A strict-correlation bound on the ground state of six electrons hopping on 12 sites of a triangular lattice

A finite lattice model has six spin-polarized electrons, at most one per site. Along two unit vectors at 60°, the sites are A (1,0), B (2,0), C (3,0), D (0,1), E (1,1), F (2,1), G (3,1), H (0,2), J (1,2), K (2,2), L (0,3), M (1,3):

   A B C
  D E F G
   H J K
    L M

The Coulomb pair energy 36/r is rounded to w = 36, 21, 18, 14, 12 at squared distances r² = 1, 3, 4, 7, 9. A trap 4r² around E gives the rounded site energies v = A 4, B 4, C 12, D 4, E 0, F 4, G 16, H 4, J 4, K 12, L 12, M 16. With n_i counting the particles on site i, the Hamiltonian is Ĥ = T + Σ v_i n_i + W, where W is the total repulsion and T hops with amplitude −t = −15 along the bonds AB, AD, AE, BC, BE, BF, CF, CG, DE, DH, EF, EH, EJ, FG, FJ, FK, GK, HJ, HL, JK, JL, JM, KM, LM. E₀ is its lowest eigenvalue.

Bounds are rounded outwards (lower ones down, upper ones up). Gaps come from the printed numbers.

The pair energies are
   B  C  D  E  F  G  H  J  K  L  M
A 36 18 36 36 21 14 21 18 14 14 12
B    36 21 36 36 21 18 21 18 14 14
C       14 21 36 36 14 18 21 12 14
D          36 18 12 36 21 14 18 14
E             36 18 36 36 21 21 18
F                36 21 36 36 18 21
G                   14 21 36 14 18
H                      36 18 36 21
J                         36 36 36
K                            21 36
L                               36

Upper bounds. Without hopping, the best configuration (list of occupied sites) is ACDGLM, with repulsion 282 and site energy 64, so E₀ ≤ 346. A trial vector from diagonalizing 924 states gives E₀ ≤ 235.73, with ⟨n⟩ = A 0.66, B 0.49, C 0.63, D 0.66, E 0.31, F 0.29, G 0.52, H 0.49, J 0.29, K 0.50, L 0.63, M 0.52 (rounding makes them total 5.99). Gaps are relative to the 110.27 that hopping gains.

Lower bounds. For any potential u, Ĥ = (T + Σ (v_i + u_i) n_i) + (W − Σ u_i n_i). The first part describes free fermions, and is at least the sum of its lowest filled levels, which are rounded down here. The second is classical, and is at least its minimum over the 924 configurations.
1. Take u = 0. The filled levels sum to −60.43 − 28.56 − 27.22 + 2.64 + 3.38 + 7.89 = −102.30. The classical minimum is 282, at ACDGLM. So E₀ ≥ 179.70 (gap 51%).
2. Take u = −v, which leaves bare hopping. The filled levels sum to −65.59 − 35.58 − 35.58 − 5.60 − 5.60 + 0.00 = −147.95. The classical minimum is 282 + 64 = 346, at ACDGLM. So E₀ ≥ 198.05 (gap 34%).
3. Take the mean field of the trial occupations, Σ_{j≠i} w_ij ⟨n_j⟩, rounded and shifted: u = (3, 21, 0, 3, 47, 45, 3, 21, 45, 15, 0, 3). The filled levels sum to −35.87 − 16.43 − 14.23 + 11.25 + 12.03 + 24.57 = −18.68. The classical minimum is 343 − 122 = 221, at AEFGHM (tied with BDEGJM). So E₀ ≥ 202.32 (gap 30%).
4. Maximize over u, which is Kohn–Sham theory with the strictly correlated functional, and round: u = (6, 16, 3, 6, 31, 28, 0, 16, 28, 10, 3, 0). The filled levels sum to −42.15 − 18.24 − 16.47 + 10.29 + 11.13 + 19.81 = −35.63. The classical minimum is 321 − 66 = 255, at ABGHJM (tied with 11 others). So E₀ ≥ 219.37 (gap 15%).

Before u is rounded, mixtures of the free ground states and of the classical minima share one density, A 0.64, B 0.48, C 0.59, D 0.64, E 0.35, F 0.33, G 0.54, H 0.48, J 0.33, K 0.48, L 0.59, M 0.54 (uncertified; rounding makes them total 5.99). The determinant of the filled levels is itself a trial state, with energy at most 238.3. The gap of 16.36 has two sources: the trial vector lies 2.11 above step 4's sum of levels and 14.25 above its classical minimum. Eight of the vector's likeliest configurations are
configuration | repulsion W | Σu | W − Σu above its minimum | probability
ACDEKL | 317 | 59 | 3 | 0.021
ABCHKL | 311 | 54 | 2 | 0.015
BCDHKL | 311 | 54 | 2 | 0.015
ABGHKL | 309 | 51 | 3 | 0.015
BCDHKM | 309 | 51 | 3 | 0.015
ACDFKL | 311 | 56 | 0 | 0.012
ACDJKL | 311 | 56 | 0 | 0.012
ABCHKM | 311 | 51 | 5 | 0.011

Changing the hopping, with u optimized anew and each gap relative to that hopping's gain:
t | E₀ ≥, with u = 0 | E₀ ≥, best u | E₀ ≤ | gap
1 | 299.1 | 344.074 | 344.530 | 31%
2 | 294.5 | 338.79 | 340.65 | 35%
8 | 246.6 | 286.49 | 299.98 | 29%
15 | 179.7 | 219.37 | 235.73 | 15%
20 | 130.9 | 170.95 | 188.18 | 11%
80 | −459.5 | −417.71 | −398.41 | 2.6%